How a potential on C3 polarizes the rest of pyrrolide

Pyrrolide, C₄H₄N⁻, is the planar ring N–CH–CH–CH–CH, numbered 1 to 5 in that order. The ring atoms lie on a circle in the yz plane, with z pointing from its centre to N1 and numbers increasing from +z towards +y, and outside bonds are radial. Its bonds, and their symmetric copies, are N1–C2 = 1.35, C2–C3 = 1.41, C3–C4 = 1.42 and C–H = 1.09 Å. Ĥ is the Coulomb Hamiltonian of 6 π electrons (30 more are frozen) in 5 orbitals: π₁² π₂² π₃² of Hartree–Fock (RHF) in cc-pVDZ, and the 2 virtual π combinations closest to the STO-3G space. Its rounded integrals define a finite-basis problem, not the continuum one. Energies are in Eh, with totals counted from E(RHF) = −208.218 Eh. The Fock levels are π₁ −0.301 (28% on N1), π₂ −0.090 (36% on N1), π₃ −0.064 (36% each on C2 and C5), π₄ 0.567 (36% on N1) and π₅ 0.576 (36% each on C3 and C4). Percentages are uncertified weights of orbitals on atoms and, below, of vectors in excitations i → a of the RHF determinant (only the largest are listed).

ψ is the lowest of 28 ¹A₁ states (in C₂v), with energy E₀. Let O_b be the number of π electrons on atom b, in Löwdin-orthogonalized projections of the valence STO-3G functions. Adding −εO_a to Ĥ, where a is C3, changes ⟨O_b⟩ by εR_b to first order. Bound R_b, first when b is C5. Bounds are rounded outwards. Widths are taken from the printed bounds; other table entries, intermediate steps and diagnostics use unrounded values.

As an exception, the self-response's ratio to the uncoupled one comes from the printed numbers. Its range is rounded outwards.

R_b = 2⟨f|K⁻¹|g⟩, where K = Ĥ − E₀, and f and g are the parts of O_aψ and O_bψ orthogonal to ψ. An untimed diagonalization, then verified, supplies ψ and the gap in K ⪰ Δ for each symmetry in which f has a part:
symmetry | states | lowest state | Δ | f consists of | ‖f‖ | ‖g‖ | ⟨f, g⟩
¹A₁ | 27 | 42% π₃ → π₅ | 0.348 | 69% π₃ → π₅ and 16% π₂ → π₄ | 0.3265 | 0.4277 | −0.0992
¹B₂ | 22 | 52% π₃ → π₄ | 0.356 | 63% π₂ → π₅ and 29% π₁ → π₅ | 0.5257 | 0.4487 | 0.0875

For any x and y, with residuals r = f − Kx and s = g − Ky, J = ⟨f, y⟩ + ⟨x, s⟩ is off by ⟨r|K⁻¹|s⟩. As ‖2K⁻¹ − 1/Δ‖ ≤ 1/Δ, R_b lies in 2J + (⟨r, s⟩ ± ‖r‖‖s‖)/Δ, summed over symmetries (Barnsley–Robinson). With x = y = 0 this is (−0.09924 ± 0.3265×0.4277)/0.348 + (0.08754 ± 0.5257×0.4487)/0.356 ≈ [−1.11, 1.03]. Taking x = f/ω, with f's mean excitation energy ω = 0.475 and 0.497, and y likewise, gives −0.0749 + (−0.004269 ± 0.05999×0.09677)/0.348 + (0.008254 ± 0.1174×0.1070)/0.356 ≈ [−0.12, −0.01]. Later rows make J stationary in larger spaces: the span of O_cψ over all atoms c, or excitations of the determinant. Widths are relative to the uncertified R_b = −0.0566.
x and y | dimension | ms | 2J | centre shift | ± | R_b | relative width | R_a
x = y = 0 | 0 | 0.9 | 0 | −0.039 | 1.064 | [−1.11, 1.03] | 3780% | [0.00, 2.17]
x ∝ f, y ∝ g | 2 | 1 | −0.075 | 0.011 | 0.052 | [−0.12, −0.01] | 194% | [1.562, 1.661]
span of all O_cψ | 4 | 1 | −0.0762 | 0.0102 | 0.0493 | [−0.116, −0.016] | 177% | [1.563, 1.658]
singles | 6 | 1 | −0.014 | −0.06 | 0.315 | [−0.39, 0.25] | 1130% | [1.40, 2.05]
up to doubles | 27 | 1 | −0.039 | −0.024 | 0.162 | [−0.23, 0.10] | 583% | [1.53, 1.89]
up to triples | 43 | 1 | −0.0542 | −0.006 | 0.0111 | [−0.072, −0.049] | 41% | [1.623, 1.647]

2J is no bound off the diagonal: it is too high in the row 'singles' and too low in 'x ∝ f, y ∝ g'. The 4 vectors made from the correlated ψ give an interval 3.3 times narrower than the 27 excitations of the determinant.

For all atoms, beside the uncertified sum over uncoupled RHF orbitals:
b | bonds from C3 | ⟨f, g⟩ | uncoupled | x ∝ f, y ∝ g | span of all O_cψ | up to triples | first of all the trial spaces to fix the sign
C3 | 0 | 0.3830 | 1.374 | [1.562, 1.661] | [1.563, 1.658] | [1.623, 1.647] | x ∝ f, y ∝ g
C2 | 1 | −0.1868 | −0.616 | [−0.82, −0.71] | [−0.814, −0.714] | [−0.794, −0.770] | x ∝ f, y ∝ g
C4 | 1 | −0.1698 | −0.508 | [−0.742, −0.643] | [−0.739, −0.644] | [−0.718, −0.694] | x ∝ f, y ∝ g
N1 | 2 | −0.0147 | −0.137 | [−0.111, −0.063] | [−0.111, −0.067] | [−0.096, −0.077] | x ∝ f, y ∝ g
C5 | 2 | −0.0117 | −0.113 | [−0.12, −0.01] | [−0.116, −0.016] | [−0.072, −0.049] | x ∝ f, y ∝ g

Alternation of the sign with the number of bonds provably fails at N1 and C5. By the best bounds on R_a, the self-response is 1.18 to 1.20 times the uncoupled one.